Order of two Bloch levels at Z in a tetragonal lattice with space group P4̄m2

A particle in the infinite continuum has H = −∇² + V, with

V = −0.2 C₁ + 0.1 C₂ + 0.1 C₃
C₁ = cos z
C₂ = cos x + cos y
C₃ = cos x sin z − cos y sin z

The coordinates are the phases bᵢ·r of the cell's reciprocal basis, so ∇² = ∂x² + ∂y² + 0.25∂z², with energies in units of ħ²b₁²/2m. Reciprocal vectors G = (h, j, l) have integer entries, and |G|² = h² + j² + 0.25l².

At Bloch vector k = (0, 0, 1/2), sector A is even under (x, y, z) → (−x, y, z) and (−y, −x, −z). Sector B is even under (−x, y, z), and odd under (−y, −x, −z). Bound their lowest levels, E_A and E_B, and Δ = E_B − E_A.

Bounds are rounded outwards (lower ones down, upper ones up). Percentages and bounds on Δ come from the printed numbers.

Term by term V ≥ −(0.2×1 + 0.1×2 + 0.1×2) = −0.6, and subdividing the cell proves V ≥ v = −0.401.

Sector A has symmetrized waves of kinetic energy 0.0625, 0.5625, 1.0625, …, of which eight are needed.

function | kinetic energy t | mean square
f₁ = cos(z/2) | 0.0625 | 1/2
f₂ = cos(3z/2) | 0.5625 | 1/2
f₃ = cos x cos(z/2) + cos y cos(z/2) | 1.0625 | 1/2
f₄ = cos x sin(z/2) − cos y sin(z/2) | 1.0625 | 1/2
f₅ = cos x cos(3z/2) + cos y cos(3z/2) | 1.5625 | 1/2
f₆ = cos x sin(3z/2) − cos y sin(3z/2) | 1.5625 | 1/2
f₇ = cos(5z/2) | 1.5625 | 1/2
f₈ = cos x sin(5z/2) − cos y sin(5z/2) | 2.5625 | 1/2

C₁f₁ = (1/2) f₁ + (1/2) f₂
C₂f₁ = f₃
C₃f₁ = (1/2) f₄ + (1/2) f₆
Vf₁ = −0.1 f₁ − 0.1 f₂ + 0.1 f₃ + 0.05 f₄ + 0.05 f₆
C₁f₂ = (1/2) f₁ + (1/2) f₇
C₂f₂ = f₅
C₃f₂ = −(1/2) f₄ + (1/2) f₈
Vf₂ = −0.1 f₁ − 0.05 f₄ + 0.1 f₅ − 0.1 f₇ + 0.05 f₈

So f₁ has energy θ = 0.0625 − 0.1 = −0.0375, and squared couplings (after normalization) w₂ = 0.1² = 0.01, w₃ = 0.1² = 0.01, w₄ = 0.05² = 0.0025 and w₆ = 0.05² = 0.0025. Orthogonal to f₁ and f₂, H ≥ t + v ≥ 1.0625 − 0.401 = 0.6615. So E = −0.0718 is a lower bound if the Schur complement of H − E on f₁ and f₂ is nonnegative. Each other function lowers that by at most the product of its couplings over t + v − E, which leaves 1/2 × [[a, b], [b, c]], with
a = 0.0343 − 0.0125/0.7333 − 0.0025/1.2333 ≥ 0.01522
c = 0.6343 − 0.0025/0.7333 − 0.02/1.2333 − 0.0025/2.2333 ≥ 0.61355
|b| = |−0.1 + 0.0025/0.7333| ≤ 0.0966
As a > 0 and ac ≥ b², E_A ≥ −0.0718. From above, f₁ + u f₂ has energy (−0.0375 − 0.2 u + 0.5625 u²)/(1 + u²), and u = 0.16 gives E_A ≤ −0.0537.

Sector B starts at t = 0.0625, 0.5625, 1.0625, …, of which eight are needed.

function | t | mean square
g₁ = sin(z/2) | 0.0625 | 1/2
g₂ = sin(3z/2) | 0.5625 | 1/2
g₃ = cos x cos(z/2) − cos y cos(z/2) | 1.0625 | 1/2
g₄ = cos x sin(z/2) + cos y sin(z/2) | 1.0625 | 1/2
g₅ = cos x cos(3z/2) − cos y cos(3z/2) | 1.5625 | 1/2
g₆ = cos x sin(3z/2) + cos y sin(3z/2) | 1.5625 | 1/2
g₇ = sin(5z/2) | 1.5625 | 1/2
g₈ = cos x cos(5z/2) − cos y cos(5z/2) | 2.5625 | 1/2

C₁g₁ = −(1/2) g₁ + (1/2) g₂
C₂g₁ = g₄
C₃g₁ = (1/2) g₃ − (1/2) g₅
Vg₁ = 0.1 g₁ − 0.1 g₂ + 0.05 g₃ + 0.1 g₄ − 0.05 g₅
C₁g₂ = (1/2) g₁ + (1/2) g₇
C₂g₂ = g₆
C₃g₂ = (1/2) g₃ − (1/2) g₈
Vg₂ = −0.1 g₁ + 0.05 g₃ + 0.1 g₆ − 0.1 g₇ − 0.05 g₈

Here θ = 0.0625 + 0.1 = 0.1625, and w₂ = 0.1² = 0.01, w₃ = 0.05² = 0.0025, w₄ = 0.1² = 0.01 and w₅ = 0.05² = 0.0025. Keeping g₁ and g₂, with E = 0.111 below 1.0625 − 0.401:
a = 0.0515 − 0.0125/0.5505 − 0.0025/1.0505 ≥ 0.0264
c = 0.4515 − 0.0025/0.5505 − 0.02/1.0505 − 0.0025/2.0505 ≥ 0.4267
|b| = |−0.1 − 0.0025/0.5505| ≤ 0.1046
As a > 0 and ac ≥ b², E_B ≥ 0.111. From above, g₁ + u g₂ has energy (0.1625 − 0.2 u + 0.5625 u²)/(1 + u²), and u = 0.24 gives E_B ≤ 0.139.

So far 0.1647 ≤ Δ ≤ 0.2108, which already puts A lower. Now let P project on a sector's n functions of least kinetic energy, listed above or not. Ritz's upper bound ignores the rest. Schur's lower bound keeps the couplings to them, but lowers V to −0.401 among them. Aronszajn's lowers W = V + 0.401 ≥ 0 to WP(PWP)⁻¹PW, and also bounds the second level, which Temple's inequality needs.

sector | n | Ritz (upper) | Schur | Aronszajn | Temple | (upper − best lower)/splitting | time
A | 1 | −0.037 | −0.095 | −0.087 | −0.135 | 26% | 6 ms
A | 4 | −0.0646 | −0.0677 | −0.0676 | −0.0709 | 1.6% | 6 ms
A | 11 | −0.066906 | −0.066928 | −0.066928 | −0.067036 | 0.012% | 6 ms
A | 27 | −0.06692611 | −0.06692613 | −0.06692613 | −0.06692621 | 1.1×10⁻⁵% | 7 ms
B | 1 | 0.163 | 0.050 | 0.062 | −0.115 | 53% | 9 ms
B | 4 | 0.1255 | 0.1221 | 0.1222 | 0.1171 | 1.7% | 12 ms
B | 11 | 0.123074 | 0.123039 | 0.123039 | 0.122794 | 0.018% | 12 ms
B | 27 | 0.12304283 | 0.12304280 | 0.12304280 | 0.12304259 | 1.6×10⁻⁵% | 15 ms

Hence 0.18996891 ≤ Δ ≤ 0.18996896, and A is lower. Among all the levels at this k (uncertified), E_A is band 1 and E_B is band 2.

First-order perturbation theory gives Δ = 0.2. Second order gives −0.0375 − 0.01/0.5 − 0.0125/1 − 0.0025/1.5 ≈ −0.0717 for A, which is provably too low, by about 2.5% of |Δ|. For B it gives 0.1625 − 0.01/0.5 − 0.0125/1 − 0.0025/1.5 ≈ 0.1283, which is provably too high, by about 2.8% of |Δ|.

Against E_A ≈ −0.06692612, at n = 11 the Ritz value, −0.06690678, is 0.00001934 too high and the Schur bound, −0.06692778, is 0.00000166 too low. The omitted part of the state has mean kinetic energy 4.1 and mean potential −0.08 (uncertified), where the bound assumes −0.401. Giving every omitted function the least of their kinetic energies, 3.0625, makes the Schur bound −0.06693605, which multiplies its error by 6.0. Using the floor −0.6 instead makes the Schur bound −0.06692894, which multiplies its error by 1.7.